Ground-state bootstrap of a loop of three Josephson junctions

Superconducting islands 1 and 2 and the ground, 0, are joined by the junctions 1–0, 1–2 (area 0.5, flux phase π) and 2–0 (area 0.5). A junction of the default area, 1, has capacitance C and Josephson energy 1, in units of e²/2C. A further capacitance 2C joins 2–0. H = 4nᵀc⁻¹n + V, where c is the capacitance matrix in units of C, nⱼ = −i ∂/∂φⱼ counts Cooper pairs, with no cut-off, and
  V = −cos φ₁ − 0.5 cos φ₂ + 0.5 cos(φ₁ − φ₂).
Bound the ground energy E₀ on both sides.

Bounds, including derived ones, are rounded outwards (lower ones down, upper ones up). Gaps and growth factors come from the printed numbers, and keep two significant digits.

Here c = [1.5, −0.5; −0.5, 3], so the charging energy is (48n₁² + 16n₁n₂ + 24n₂²)/17. The ground state is invariant under (φ₁, φ₂) → (−φ₁, −φ₂). For an angle θ, write i[H, θ] = 2κm with [θ, m] = i, and V′ = i[m, V]. The stationarity of m sin tθ is the recursion 2κt⟨m cos tθ m⟩ = ⟨V′ sin tθ⟩ − ½κt³⟨cos tθ⟩. For instance, at t = 1:
  θ = φ₁: κ = 48/17, m = (6n₁ + n₂)/6, V′ = (12 sin φ₁ + sin φ₂ − 5 sin(φ₁ − φ₂))/12
    ⟨m cos θ m⟩ = (204 − 576⟨cos φ₁⟩ − 85⟨cos φ₂⟩ − 204⟨cos 2φ₁⟩ − 17⟨cos(φ₁ + φ₂)⟩ + 17⟨cos(φ₁ − φ₂)⟩ + 85⟨cos(2φ₁ − φ₂)⟩)/2304
  θ = φ₁ − φ₂: κ = 56/17, m = (5n₁ − 2n₂)/7, V′ = (10 sin φ₁ − 2 sin φ₂ − 7 sin(φ₁ − φ₂))/14
    ⟨m cos θ m⟩ = (−119 + 34⟨cos φ₁⟩ + 170⟨cos φ₂⟩ − 784⟨cos(φ₁ − φ₂)⟩ − 170⟨cos(2φ₁ − φ₂)⟩ − 34⟨cos(φ₁ − 2φ₂)⟩ + 119⟨cos(2φ₁ − 2φ₂)⟩)/3136
  θ = φ₂: κ = 24/17, m = (n₁ + 3n₂)/3, V′ = (2 sin φ₁ + 3 sin φ₂ + 2 sin(φ₁ − φ₂))/6
    ⟨m cos θ m⟩ = (51 − 34⟨cos φ₁⟩ − 144⟨cos φ₂⟩ − 34⟨cos(φ₁ + φ₂)⟩ + 34⟨cos(φ₁ − φ₂)⟩ − 51⟨cos 2φ₂⟩ + 34⟨cos(φ₁ − 2φ₂)⟩)/576

For a real periodic F, H is the local energy ε = (H exp F)/exp F plus a positive form in the operators ∂ⱼ − ∂ⱼF. Take
  F = 0.28 cos φ₁ + 0.21 cos φ₂ − 0.11 cos(φ₁ − φ₂)
  ∂₁F = −0.28 sin φ₁ + 0.11 sin(φ₁ − φ₂)
  ∂₂F = −0.21 sin φ₂ − 0.11 sin(φ₁ − φ₂)
  ε = (−6874 − 7976 cos φ₁ − 5570 cos φ₂ + 4704 cos 2φ₁ + 1176 cos(φ₁ + φ₂) + 4674 cos(φ₁ − φ₂) + 1323 cos 2φ₂ − 3080 cos(2φ₁ − φ₂) − 924 cos(φ₁ − 2φ₂) + 847 cos(2φ₁ − 2φ₂))/42500
A sum of squares proves ε ≥ −0.37, so E₀ ≥ −0.37.

At level L, an operator O combines products of up to L of V's exponentials, and of up to L − 1 with one nⱼ. Every state has ⟨O†O⟩ ≥ 0, and the ground state is stationary and has ⟨O†[H, O]⟩ ≥ 0 too. The least and greatest ⟨H⟩ that they allow bound E₀, by exactly checked semidefinite duals. The gap is from the lower bound to the best trial energy, relative to the energy gained from V, −E₀ ≈ 0.236.

L | operators | lower, from ⟨O†O⟩ alone | lower | upper | gap | seconds
1 | 9 | −0.361 | −0.265 | none | 0.12 | 0.09
2 | 33 | −0.2385 | −0.235833 | 0.610 | 1.3×10⁻⁴ | 0.4
3 | 75 | −0.235841 | −0.235801366 | 0.525 | 8.5×10⁻⁹ | 4

Trial states give E₀ ≤ −0.210 (a product state) and E₀ ≤ −0.235801364 (all |nⱼ| ≤ 15). The bootstrap's upper bound can't pass about 0.39, the ground energy with n shifted by (0.5, 0.5), whose commutators are the same. With constraints left out at level 2:

restriction | lower | distance from the best trial energy grows by
no exponential multiplies an nⱼ | −0.2393 | ×110
only multiples of one term's angle | −0.23594 | ×4.4
⟨O†[H, O]⟩ ≥ 0 only at level 1, stationarity kept | −0.2380 | ×69
no new operator uses φ₁ − φ₂ | −0.2375 | ×54
no new operator uses φ₂ | −0.2386 | ×88

The constraints bound other means too. The last two columns are uncertified.

mean of | certified at level 2, with ⟨H⟩ ≤ the trial energy | an optimum of ⟨O†O⟩ ≥ 0 at level 1 | product state
cos φ₁ | [0.2776, 0.2805] | 0.39 | 0.29
cos(φ₁ − φ₂) | [−0.0505, −0.0484] | −0.055 | 0.069
cos φ₂ | [0.2185, 0.2221] | 0.29 | 0.24
n₁² | [0.04758, 0.04845] | 0.056 | 0.043
n₁n₂ | [−0.00337, −0.00312] | −0.0031 | 0 within 10⁻⁴
n₂² | [0.03192, 0.03278] | 0.034 | 0.029

O = 0.1 sin φ₁ − sin φ₂ + 0.1 sin(φ₁ − φ₂) has zero mean, ⟨O[H, O]⟩ ≤ 0.78 and ⟨O²⟩ ≥ 0.543, so E₁ − E₀ ≤ 1.437 (diagonalization gives 1.401). With a flux phase of 0 on junction 1–2 instead, level 2 and a trial state put E₀ in [−0.35026, −0.35010], lower by at least 0.114. With a flux phase of π/2 on junction 1–2 instead, level 2 and a trial state put E₀ in [−0.29545, −0.29536], lower by at least 0.0595. Second-order perturbation theory gives −0.3036, which is provably too low.